Particular solutions in a convex pentagon

The vertices are A(1, 0), B(7, 1), C(5, 7), D(0, 4) and E(0, 1), anticlockwise. Enclose the lowest eigenvalues of the continuum −∇² with hard walls.

Bounds are rounded outwards (lower ones down, upper ones up), and the relative error ε is rounded up.

In polar coordinates about a corner, with θ = 0 on the next side and continuous across the polygon, write [ν] = J_ν(0.794r) sin νθ. If ν is a multiple of 180°/angle, this vanishes on both adjacent sides. The sum u of the terms below solves −∇²u = 0.794²u exactly, and is fitted to be small on the walls. Every fit starts from an accurate finite-element estimate of the level.

corner | angle | terms | r, θ at (3.5, 3) | value there
A | 125.54° | 0.58[1.434] − 0.22[2.868] − 3.64[4.301] | 3.905, 40.7° | 0.118
B | 81.03° | −0.9[2.221] + 0.35[4.443] | 4.031, 41.8° | −0.427
C | 77.47° | −0.45[2.323] | 4.272, 38.5° | −0.210
D | 120.96° | 1.27[1.488] − 0.61[2.976] − 1.59[4.464] | 3.640, 74.1° | 0.760
E | 135° | 0.48[4/3] + 0.05[8/3] − 4.15[4] | 4.031, 74.7° | 0.760

side | u at its midpoint, corner by corner | proved bound on its size along the side
AB | −0.0426 + 0.1971 − 0.1508 = 0.0037 | 0.016
BC | −1.241 − 0.180 + 1.448 = 0.027 | 0.029
CD | 1.0784 + 0.0136 − 1.0944 = −0.0024 | 0.019
DE | 0.1008 − 0.0774 − 0.0129 = 0.0105 | 0.015
EA | −0.062 + 0.078 + 0.005 = 0.021 | 0.022

On the disc of radius 2.5 about (3.5, 3), the angular mean of u is 1.001 J₀(0.794r), whose square integrates to 1.001²π×2.5²(J₀² + J₁²), with J₀ = 0.233 and J₁ = 0.578 at the rim. So ‖u‖ ≥ 2.76. Then ε = (wall maximum)√area/‖u‖ ≤ 0.029√32/2.76 ≤ 0.060, and Moler–Payne puts a level between 0.794²/(1 ± ε), in [0.594, 0.671]. It is λ₁, since finite elements prove λ₂ ≥ 1.38. Longer sums, with the wavenumber refitted, give:

terms | relative error ε | lower | upper | time
16 | 0.046 | 0.604 | 0.663 | 0.2 s
24 | 0.0016 | 0.6332 | 0.6353 | 0.2 s
32 | 0.00014 | 0.63419 | 0.63438 | 0.2 s
40 | 2.0×10⁻⁵ | 0.634271 | 0.634297 | 0.2 s
48 | 1.8×10⁻⁶ | 0.6342825 | 0.6342849 | 0.4 s

With one corner left out and all 32 terms placed at the others, ε is 0.0099 without D (ν = 1.488), 0.0085 without E (ν = 4/3), 0.0072 without A (ν = 1.434), 0.0012 without C (ν = 2.323) and 0.00052 without B (ν = 2.221).

Higher levels are enclosed in the same way, and numbered by finite-element bounds on their neighbours.

level | the one before ≤ | the next ≥ | ε, 48 terms | enclosure
2 | 0.635 | 1.70 | 1.2×10⁻⁶ | 1.3978170 to 1.3978205
3 | 1.40 | 2.51 | 3.9×10⁻⁷ | 1.7245310 to 1.7245325
4 | 1.73 | 2.67 | 2.8×10⁻⁶ | 2.543746 to 2.543762